A parabolic quantum dot with Dresselhaus coupling in a magnetic field

An electron in the continuum plane has H = ½π² + 2r² + 0.75(σ_xπ_x − σ_yπ_y) − 0.25σ_z, with π = p + 1.5(−y, x) for a field B = 3, Pauli matrices σ and ħ = m = e = 1. Enclose E, the lowest level with J = L_z − σ_z/2 = 1/2.

Bounds, including intermediate ones, are rounded outwards (lower ones down, upper ones up). Relative gaps and percentages come from the printed numbers.

The Fock–Darwin frequencies are Ω = √(4 + 2.25) = 2.5 and Ω ± B/2 = 4 and 1. With n₊ and n₋ circular quanta, L_z = n₊ − n₋ and the energy is 2.5 + 4n₊ + n₋ − 0.25σ_z. The coupling raises n₊ while turning ↓ to ↑, with the squared element (0.75·4)²(n₊ + 1)/2.5 = 3.6(n₊ + 1), and raises n₋ while turning ↑ to ↓, with 0.225(n₋ + 1). The sector is a chain with energies aᵢ and bonds bᵢ from i to i + 1:
i | n₊, n₋, spin | aᵢ | bᵢ²
0 | 0, 0, ↓ | 2.75 | 3.6
1 | 1, 0, ↑ | 6.25 | 0.225
2 | 1, 1, ↓ | 7.75 | 7.2
3 | 2, 1, ↑ | 11.25 | 0.45
4 | 2, 2, ↓ | 12.75 | 10.8
5 | 3, 2, ↑ | 16.25 | 0.675
6 | 3, 3, ↓ | 17.75 | 14.4
7 | 4, 3, ↑ | 21.25 | 0.9

Read as a gauge field, the coupling costs 0.5625, and the diamagnetic inequality gives H ≥ 2 − 0.5625 − 0.25 = 1.1875. Completing a square on each mode instead leaves 2.5 + 0.25 − 0.9 for ↓ and 2.5 − 0.25 − 0.225 for ↑, so H ≥ 1.85.

Cutting the chain gives upper bounds. For lower bounds, Cauchy–Schwarz trades each bond b of the tail for shifts −w and −b²/w of its two sites. If the tail then stays above ε, there are at most as many levels below ε as negative pivots dᵢ = aᵢ − ε − bᵢ²/dᵢ₊₁.

Keep 3 sites, with w alternating between 0.78 and 0.045 from b₂ on. Site 3 becomes 11.25 − 0.045 − 7.2/0.78 ≥ 1.97423, and site 4 becomes 12.75 − 0.78 − 0.45/0.045 ≥ 1.97000. Every two sites these rise by 0.38 and 0. At ε = 1.91160:
  d₂ = 5.8384 − 0.78 ≈ 5.0584
  d₁ = 4.3384 − 0.225/5.0584 ≈ 4.29391953
  d₀ = 0.8384 − 3.6/4.29391953 ≈ 0.0000052
With no negative pivots, E ≥ 1.91160. The plain cut at ε = 1.91258 has
  d₂ = 5.83742
  d₁ = 4.33742 − 0.225/5.83742 ≈ 4.2988756
  d₀ = 0.83742 − 3.6/4.2988756 ≈ −0.0000083
With one negative pivot, E ≤ 1.91258.

Keep 6 sites, with w alternating between 0.045 and 0.75 from b₅ on. Site 6 becomes 17.75 − 0.75 − 0.675/0.045 ≥ 2.0000000000, and site 7 becomes 21.25 − 0.045 − 14.4/0.75 ≥ 2.0050000000. Every two sites these rise by 0 and 0.20. At ε = 1.9116118816:
  d₅ = 14.3383881184 − 0.045 ≈ 14.29339
  d₄ = 10.8383881184 − 10.8/14.29339 ≈ 10.082794
  d₃ = 9.3383881184 − 0.45/10.082794 ≈ 9.29375763
  d₂ = 5.8383881184 − 7.2/9.29375763 ≈ 5.063674565
  d₁ = 4.3383881184 − 0.225/5.063674565 ≈ 4.29395398325
  d₀ = 0.8383881184 − 3.6/4.29395398325 ≈ 0.00000000012
With no negative pivots, E ≥ 1.9116118816. The plain cut at ε = 1.9116118830 has
  d₅ = 14.338388117
  d₄ = 10.838388117 − 10.8/14.338388 ≈ 10.0851654
  d₃ = 9.338388117 − 0.45/10.0851654 ≈ 9.293768125
  d₂ = 5.838388117 − 7.2/9.293768125 ≈ 5.0636754382
  d₁ = 4.338388117 − 0.225/5.0636754382 ≈ 4.293953989508
  d₀ = 0.838388117 − 3.6/4.293953989508 ≈ −0.000000000059
With one negative pivot, E ≤ 1.9116118830.

In exact arithmetic, with gaps relative to the oscillator energy 2.5:
sites | first w | lower | upper | relative gap | seconds
1 | 0.84 | 1.90 | 2.76 | 0.34 | 0.04
2 | 0.045 | 1.9115 | 1.9189 | 0.0030 | 0.04
3 | 0.78 | 1.91160 | 1.91258 | 3.9e-4 | 0.04
4 | 0.045 | 1.9116118 | 1.9116172 | 2.2e-6 | 0.04
5 | 0.76 | 1.91161187 | 1.91161226 | 1.6e-7 | 0.04
6 | 0.045 | 1.9116118816 | 1.9116118830 | 5.6e-10 | 0.04

The eigenstate's weights on sites 0 to 5 are about 0.8353, 0.1631, 0.0014, 1.2e-4, 5.3e-7 and 2.8e-8 (uncertified). The unrounded weights of all sites give ⟨σ_z⟩ ≈ −0.674. Second-order perturbation theory from site 0 gives 2.75 − 3.6/3.5 ≈ 1.721, which is below the best lower bound by 7.6% of 2.5.

The lowest level at six values of J:
J | without the coupling | lower | upper
3/2 | 6.75 | 5.28694 | 5.28695
1/2 | 2.75 | 1.91161 | 1.91162
−1/2 | 2.25 | 2.02958 | 2.02959
−3/2 | 3.25 | 2.87299 | 2.87300
−5/2 | 4.25 | 3.74421 | 3.74422
−7/2 | 5.25 | 4.63208 | 4.63209
Of these, J = 1/2 is the lowest. Any other J has n₊ ≥ 2 or n₋ ≥ 4, so its quanta carry at least 4. Completing squares with a share 0.45 of that energy absorbs the coupling, and leaves at least 2.5 + 0.55·4 + min(0.25 − 0.9/0.45, −0.25 − 0.225/0.45) ≥ 2.950, so J = 1/2 is the ground state.